Can H₇⁶⁺ as a capped trigonal antiprism hold together at any size?

Nuclei 1–3 (charge 1) are at height z = 0.5a, 0.6a from the z axis, at azimuths 0°, 120° and 240°; nuclei 4–6 (charge 1) are at height z = −0.5a, 0.6a from the z axis, at azimuths 60°, 180° and 300°; nucleus 7 (charge 1) is at (0,0,1.5a). They are held fixed. An electron in ℝ³, at distances r₁, …, r₇ from them, has H = −½Δ − 1/r₁ − … − 1/r₇ in atomic units. Does its ground energy E(a), plus the nuclear repulsion, ever fall below hydrogen's −0.5? If the charges are multiplied by t, below which t* does some size fall under the scaled atom's −0.5t²?

Bounds are rounded outwards (lower ones down, upper ones up), with coefficients of −1/a² rounded up and sizes after "up to" rounded down. The gap comes from the printed bounds.

The point group C₃v makes the sites within {1–3} and {4–6} equivalent. The repulsion is u/a with u = 6/1.04 + 9/1.17 + 3/1.56 + 3/2.09, which with exact distances is between 16.8 and 16.9. So H₇⁶⁺ can be bound only where B = a(−0.5 − E) exceeds u.

Large a. For any vector field F, ‖∇ψ + Fψ‖² ≥ 0 shows that E is above the least value of W = potential + ½div F − ½F². Take F radial, of size Z(1 − r²/(0.51a)²), within 0.51a of each nucleus Z, and zero elsewhere. There the other charges Z′, at distances xa, attract by at most Φ/a + Gr/a², with Φ = Σ Z′/x and G = Σ Z′/(x(x − 0.51)). So W ≥ −Z²/2 − Φ/a − Gr/a² + (Z²r²/2 − 2Zr)/(0.51a)². Minimizing over r leaves −Z²/2 − Φ/a − (2 + 0.2601G/Z)²/(0.5202a²). Outside, W is harmonic, and it jumps up on leaving a sphere, so it is no lower. With exact distances and Φ and G rounded up, E is above the least of these:
site 1: Φ = 2/1.04 + 3/1.17 + 1/1.56 ≈ 5.14 and G = 2/(1.04×0.529) + 3/(1.17×0.656) + 1/(1.56×1.05) ≈ 8.17, giving −0.5 − 5.14/a − 32.8/a²;
site 4: Φ = 2/1.04 + 2/1.17 + 1/1.56 + 1/2.09 ≈ 4.76 and G = 2/(1.04×0.529) + 2/(1.17×0.656) + 1/(1.56×1.05) + 1/(2.09×1.58) ≈ 7.17, giving −0.5 − 4.76/a − 28.8/a²;
site 7: Φ = 3/1.17 + 3/2.09 ≈ 4.01 and G = 3/(1.17×0.656) + 3/(2.09×1.58) ≈ 4.84, giving −0.5 − 4.01/a − 20.5/a².

Small a. E rises with a (Lieb–Simon) from the united atom's −24.5, so B ≤ u up to a = 16.8/24 ≥ 0.7. Birman–Schwinger floors carry that on. They keep 2 shells of Sturmians a site, and overstate the attraction by giving all later shells the next one's strength, 1/3:
E(0.7) ≥ −8.01 covers a ≤ 16.8/7.51, so up to 2.2.
E(2.2) ≥ −4.57 covers a ≤ 16.8/4.07, so up to 4.1.
From 4.1 on, the large-a formula gives B ≤ 13.2 ≤ 16.8. So no size of this H₇⁶⁺ is bound. With 1 shell the steps only get to 2.2. It takes 2 steps with 2 shells (20 ms) and 2 steps with 3 shells (30 ms).

Charges times t, at size a/t, have t² times the energy and t³ times the repulsion, so t* = sup B/u. (Below it the cluster beats one atom and bare nuclei, though it may still break up in other ways.) The floors below use 13 shells, or where starred Neumann bracketing with a sphere around each nucleus. Between rows E rises, and a²E lies above its chord, being a minimum of functions linear in a. That gives a ceiling on B throughout the stretch from the row before. The last column, from Gaussians, is uncertified.
a | E ≥ | B ≤ | B ≤, throughout | B ≈
0.5 | −9.798 | 4.65 | 4.90 | 4.65
1 | −6.053 | 5.56 | 5.56 | 5.55
1.5 | −4.417 | 5.88 | 5.88 | 5.87
2 | −3.493 | 5.99 | 5.99 | 5.98
2.5 | −2.898 | 6.00 | 6.01 | 5.99
3 | −2.484 | 5.96 | 6.00 | 5.94
4 | −1.947 | 5.79 | 5.96 | 5.77
5 | −1.623 | 5.62 | 5.79 | 5.57
6 | −1.416 | 5.50 | 5.62 | 5.40
8 | −1.197 | 5.58 | 5.62 | 5.21
10 | −1.097 | 5.97 | 5.97 | 5.16
12 | −1.051 | 6.62 | 6.62 | 5.15
15 | −0.9764* | 7.15 | 7.15 | 5.14
20 | −0.8356* | 6.72 | 7.17 | 5.14
Beyond 20, the large-a formula gives B ≤ 6.78. At a = 2.5 a Sturmian trial function has E ≤ −2.893, so B reaches 5.98. The ceiling 7.17 comes from 15 ≤ a ≤ 20, where B is really about 5.14, so most of the slack there is in the floors. So 5.98/16.9 ≤ t* ≤ 7.17/16.8, or t* is in [0.353, 0.427], a gap of 21% of the lower end.